Building the Kantorovich potential of three electrons on 13 sites of a honeycomb lattice

A finite lattice model has three electrons, at most one per site. Along two unit vectors at 60°, the sites are A (2,0), B (4,0), C (2,1), D (3,1), E (5,1), F (0,2), G (1,2), H (3,2), J (4,2), K (1,3), L (2,3), M (0,4), P (2,4):

    A   B
     C D   E
  F G   H J
     K L
    M   P

The Coulomb pair energy 60/r is rounded to w = 60, 35, 30, 23, 20, 17, 17, 15, 14, 13 at squared distances r² = 1, 3, 4, 7, 9, 12, 13, 16, 19, 21. The mean occupations are ρ = A 0.25, B 0.15, C 0.25, D 0.2, E 0.1, F 0.65, G 0.35, H 0.15, J 0.1, K 0.25, L 0.15, M 0.25, P 0.15. A plan is a mixture of configurations (lists of occupied sites) with these means, and V is the least mean repulsion of any plan. No quantum state with these occupations has less.

The pair energies are
   B  C  D  E  F  G  H  J  K  L  M  P
A 30 60 35 17 30 35 23 17 23 20 17 15
B    35 60 35 17 23 35 30 20 23 15 17
C       60 20 35 60 35 23 35 30 23 20
D          30 23 35 60 35 30 35 20 23
E             13 17 35 60 17 23 14 20
F                60 20 15 35 23 30 17
G                   30 20 60 35 35 23
H                      60 35 60 23 35
J                         23 35 17 30
K                            60 60 35
L                               35 60
M                                  30

Given any potential u on the sites, call a configuration's repulsion minus its sum of u its net energy. If c is the lowest of the 286 net energies, averaging gives V ≥ c + Σ u_i ρ_i. Start from the Fermi–Amaldi potential, 2/3 of Σ_{j≠i} w_ij ρ_j, rounded: u = A 54, B 49, C 72, D 64, E 40, F 48, G 76, H 62, J 49, K 71, L 65, M 53, P 47. The lowest are AJK, CEK, CJK, CJM, with c = 63 − 54 − 49 − 71 = −111, so V ≥ −111 + 175.45 = 64.45.

If every lowest configuration has at most k electrons in a set S, but ρ(S) > k, raising u on S by δ gains δ(ρ(S) − k), until a fuller configuration ties. Each step scans many sets for an S with a large gain. It lists the configurations that are lowest, then one that ties with them soonest and its present net energy.
1. S = F has ρ = 0.65 but gets none from AJK, CEK, CJK, CJM. BFL has 1 there, at 63 − 49 − 48 − 65 = −99, so δ = 12. Now u = (54, 49, 72, 64, 40, 60, 76, 62, 49, 71, 65, 53, 47), c = −111, V ≥ 72.25.
2. S = ADEFGM has ρ = 1.8 but gets at most 1 from AJK, BFL, CEK, CJK, CJM. AEK has 2 there, at 57 − 54 − 40 − 71 = −108, so δ = 3. Now u = (57, 49, 72, 67, 43, 63, 79, 62, 49, 71, 65, 56, 47), c = −114, V ≥ 74.65.
3. S = ABCFGHKMP has ρ = 2.45 but gets at most 2 from AEK, AJK, BFL, CEK, CEM, CJM, DFL, DFP. AHM has 3 there, at 63 − 57 − 62 − 56 = −112, so δ = 2. Now u = (59, 51, 74, 67, 43, 65, 81, 64, 49, 73, 65, 58, 49), c = −118, V ≥ 75.55.
4. S = CFGH has ρ = 1.4 but gets at most 1 from AEK, AHM, AJK, BFL, BGP, CEK, CEM, CJM, DFP. AGH has 2 there, at 88 − 59 − 81 − 64 = −116, so δ = 2. Now u = (59, 51, 76, 67, 43, 67, 83, 66, 49, 73, 65, 58, 49), c = −120, V ≥ 76.35.
5. S = FGKM has ρ = 1.5 but gets 1 from AGH, AHM, BFL, BGP, CEK, CEM, CFL, CFP, CJM, DFP. BFK has 2 there, at 72 − 51 − 67 − 73 = −119, so δ = 1. Now u = (59, 51, 76, 67, 43, 68, 84, 66, 49, 74, 65, 59, 49), c = −121, V ≥ 76.85.
6. S = AEFGJKLMP has ρ = 2.25 but gets 2 from 15 configurations. AGJ has 3 there, at 72 − 59 − 84 − 49 = −120, so δ = 1. Now u = (60, 51, 76, 67, 44, 69, 85, 66, 50, 75, 66, 60, 50), c = −123, V ≥ 77.1.
7. S = AFGKLMP has ρ = 2.05 but gets at most 2 from 19 configurations. AFL has 3 there, at 73 − 60 − 69 − 66 = −122, so δ = 1. Now u = (61, 51, 76, 67, 44, 70, 86, 66, 50, 76, 67, 61, 51), c = −125, V ≥ 77.15.

The lowest configurations can now be mixed into ρ, and such a plan attains the bound:
probability | configuration | repulsion | sum of u
0.15 | AGH | 35 + 23 + 30 = 88 | 213
0.15 | CFP | 35 + 20 + 17 = 72 | 197
0.1 | BGM | 23 + 15 + 35 = 73 | 198
0.1 | CFL | 35 + 30 + 23 = 88 | 213
0.1 | DFK | 23 + 30 + 35 = 88 | 213
0.1 | DFM | 23 + 20 + 30 = 73 | 198
0.1 | EFK | 13 + 17 + 35 = 65 | 190
0.05 | AFL | 30 + 20 + 23 = 73 | 198
0.05 | AGJ | 35 + 17 + 20 = 72 | 197
0.05 | BFK | 17 + 20 + 35 = 72 | 197
0.05 | GJM | 20 + 35 + 17 = 72 | 197
Hence V = 0.15·88 + 0.15·72 + 0.1·73 + 0.1·88 + 0.1·88 + 0.1·73 + 0.1·65 + 0.05·73 + 0.05·72 + 0.05·72 + 0.05·72 = 77.15, which is 54.44 below the mean field, Σ_{i<j} w_ij ρ_i ρ_j ≈ 131.59. Relative to that 54.44, the gap was 23% initially, 4.6% after step 2, 1.5% after step 4 and 0.092% after step 6.